Finite-size gap criteria for a 4-state chain with a matrix-product ground state

On an infinite chain with the states |0⟩, |1⟩, |2⟩, |3⟩, Ω has amplitudes ⋯A(s₁)A(s₂)⋯, where
A(0) = [[2,2], [2,0]]
A(1) = [[1,1], [2,0]]
A(2) = [[0,1], [−1,−2]]
A(3) = [[1,−2], [0,−2]]
In H = Σhᵢ, each h projects 2 adjacent sites on the kernel of their density matrix in Ω. Bound the bulk gap Δ.

All bounds are rounded outwards (lower ones down, upper ones up). The percentage width comes from the printed bounds, as does the percentage after “at least”, which is rounded down.

The entries of A(s₁)A(s₂) give the 2-site states that occur in Ω:
(1,1): 8|00⟩ + 6|01⟩ − 2|02⟩ + 2|03⟩ + 4|10⟩ + 3|11⟩ − |12⟩ + |13⟩ + 2|20⟩ + 2|21⟩ − |22⟩ − 2|30⟩ − 3|31⟩ + 2|32⟩ + |33⟩
(1,2): 4|00⟩ + 2|01⟩ − 2|02⟩ − 8|03⟩ + 2|10⟩ + |11⟩ − |12⟩ − 4|13⟩ − 2|22⟩ − 2|23⟩ + 2|30⟩ + |31⟩ + 5|32⟩ + 2|33⟩
(2,1): 4|00⟩ + 2|01⟩ + 2|03⟩ + 4|10⟩ + 2|11⟩ + 2|13⟩ − 6|20⟩ − 5|21⟩ + 2|22⟩ − |23⟩ − 4|30⟩ − 4|31⟩ + 2|32⟩
(2,2): 4|00⟩ + 2|01⟩ + 2|02⟩ − 4|03⟩ + 4|10⟩ + 2|11⟩ + 2|12⟩ − 4|13⟩ − 2|20⟩ − |21⟩ + 3|22⟩ + 6|23⟩ + 4|32⟩ + 4|33⟩
They span 4 of 16 dimensions. Products of length 1 span all 2×2 matrices and 2 sites have exactly 4 zero-energy states. So on any longer stretch those differ only by their end indices, and Ω is the infinite chain's only one. The range of h is the orthogonal complement, spanned by these vectors:
|02⟩ − |12⟩ + |30⟩ − |31⟩
|00⟩ − |01⟩ + |02⟩ − |10⟩ + |11⟩ − |12⟩
|00⟩ + |02⟩ − |03⟩ − |11⟩ + |13⟩ − |32⟩
|00⟩ + |02⟩ − |10⟩ − |11⟩ − |13⟩ − |31⟩ − |33⟩
|01⟩ + |02⟩ − |10⟩ − |30⟩ + |31⟩ + |32⟩ − |33⟩
|03⟩ − |11⟩ − |12⟩ − |13⟩ − |30⟩ + |31⟩ + |32⟩
|01⟩ + |02⟩ − |10⟩ + |20⟩ − |21⟩ + |22⟩ − |23⟩ + |33⟩
|01⟩ − |10⟩ + |11⟩ − |12⟩ − |20⟩ + |31⟩ − |32⟩ + |33⟩
|02⟩ − |03⟩ + |11⟩ + |21⟩ + |22⟩ − |23⟩ − |30⟩ − |32⟩
|02⟩ − |11⟩ + |13⟩ + |21⟩ + |22⟩ − |23⟩ + |32⟩ + |33⟩
|01⟩ + |03⟩ − |13⟩ − |20⟩ + 2|30⟩ − |33⟩
|00⟩ + |02⟩ − |10⟩ + |12⟩ − |20⟩ − 2|22⟩ − |32⟩ + |33⟩

H² is H plus anticommutators, and only those of overlapping terms can be negative. Projectors obey {h₁,h₂} ≥ −c(h₁ + h₂), where c² is the largest eigenvalue x < 1 of h₁h₂. Its distinct blocks with such an x above 0:
On the 64 states connected to |000⟩ h₁ and h₂ have ranks 48 and 48; x = 0.3155
So c ≤ 0.562: H² ≥ (1 − 2c)H has coefficient −0.124 and fails.

Finite-size criteria. Let εₘ be the least nonzero level of m consecutive terms. Here ε₄ ≥ 0.3473, so for weights wⱼ the translates of (Σwⱼhⱼ)² sum to at least ε₄(Σwⱼ)²H/4, by Cauchy–Schwarz. That sum counts the products of terms n apart with weight qₙ = Σwⱼwⱼ₊ₙ. Compared with q₁H², it lacks only products of commuting terms, which are ≥ 0, and h² = h bounds its excess.
Knabe's flat weights: w = (1, 1, 1, 1), q = (4, 3, 2, 1), so 3H² + H ≥ (4²/4)·0.3473H, and Δ ≥ 0.129.
Gosset and Mozgunov's j(m + 1 − j): w = (2, 3, 3, 2), q = (26, 21, 12, 4), so 21H² + 5H ≥ (10²/4)·0.3473H, and Δ ≥ 0.175.

The transfer map E(X) = ΣA(s)XA(s)ᵀ is [[6,3,3,10], [6,−2,5,2], [6,5,−2,2], [9,2,2,8]] on X₁₁,X₁₂,X₂₁,X₂₂. From (x + 7)(x − 19)(x² + 2x − 6) = 0 its top eigenvalue is λ = 19, with left eigenvector L = [[168,53], [53,172]] and right R = [[2,1], [1,2]]. The next in modulus is −7, so the correlation length is 1.00.

One site has density matrix [[6680,4346,−1216,−2332], [4346,3020,−1243,−1510], [−1216,−1243,2214,1322], [−2332,−1510,1322,3020]]/14934. A single mode Σₓe^(ikx)(Oₓ − ⟨O⟩)Ω is orthogonal to Ω, so Δ is at most its energy f/S, where f and S are the Fourier sums over all x of ⟨O₀†HOₓ⟩ and of the connected Cₓ = ⟨O₀†Oₓ⟩. Cₓ and S come from unrounded values. The 9 best distinct bounds from the |s⟩⟨t|, with k the best multiple of π/2 or π/3 for each O:
O | ⟨O⟩ | C₀, C₁, C₂ | f | k | S | Δ ≤
|0⟩⟨2| | −32/393 | 0.142, −0.0161, 0.00507 | 0.1651 + 0.01181 cos k | π | 0.1897 | 0.809
|0⟩⟨3| | −0.156 | 0.178, −0.0355, 0.0176 | 0.2054 − 0.01279 cos k | π | 0.3033 | 0.720
|2⟩⟨0| | −32/393 | 0.441, −0.0161, 0.00507 | 0.5176 + 0.07295 cos k | π | 0.4887 | 0.910
|2⟩⟨1| | −0.0832 | 0.195, −0.0149, 0.00284 | 0.239 + 0.000502 cos k | π | 0.235 | 1.02
|2⟩⟨2| | 0.148 | 0.126, 0.000753, −0.00225 | 0.148 − 0.0191 cos k | 0 | 0.124 | 1.04
|2⟩⟨3| | 0.0885 | 0.194, 0.0175, −0.00590 | 0.245 + 0.0906 cos k | 2π/3 | 0.186 | 1.08
|3⟩⟨0| | −0.156 | 0.423, −0.0355, 0.0176 | 0.4746 + 0.1334 cos k | π | 0.5484 | 0.623
|3⟩⟨1| | −0.101 | 0.192, −0.0104, 0.00524 | 0.218 + 0.0719 cos k | π | 0.230 | 0.636
|3⟩⟨3| | 0.202 | 0.161, −0.00574, −0.000646 | 0.210 − 0.0265 cos k | 0 | 0.148 | 1.24
Optimizing a plane wave of one tensor B that replaces the A's on 1, 2, 3, 4 sites (12, 48, 192, 768 parameters, 3 s) gives Δ ≤ 0.2753, 0.2723, 0.2723, 0.2723 at k = π.

The lower bounds from each length follow. A semidefinite program also finds a γ for which H² − γH splits into positive m-term pieces and positive distant products, so Δ ≥ γ.
m | largest matrix | εₘ ≥ | Knabe | Gosset–Mozgunov | unknowns in the program | γ | seconds
2 | 64 | 0.4382 | none | none | 78 | 0.205 | 0.05
3 | 256 | 0.3785 | 0.0677 | 0.109 | 1830 | 0.2710 | 3
4 | 1024 | 0.3473 | 0.129 | 0.175 | – | not run | 0.8

So 0.2710 ≤ Δ ≤ 0.2723, a width of 0.48% of the upper bound. The level ε₄ exceeds Δ by at least 27%.

Multiplying A(1) by t and rebuilding h gives these brackets, from γ on 3 terms and B on 3 sites:
t | correlation length | Δ
1/3 | 0.917 | 0.304 to 0.305
1/2 | 0.931 | 0.298 to 0.300
1 | 1.00 | 0.271 to 0.273
2 | 1.17 | 0.198 to 0.203
3 | 1.29 | 0.142 to 0.152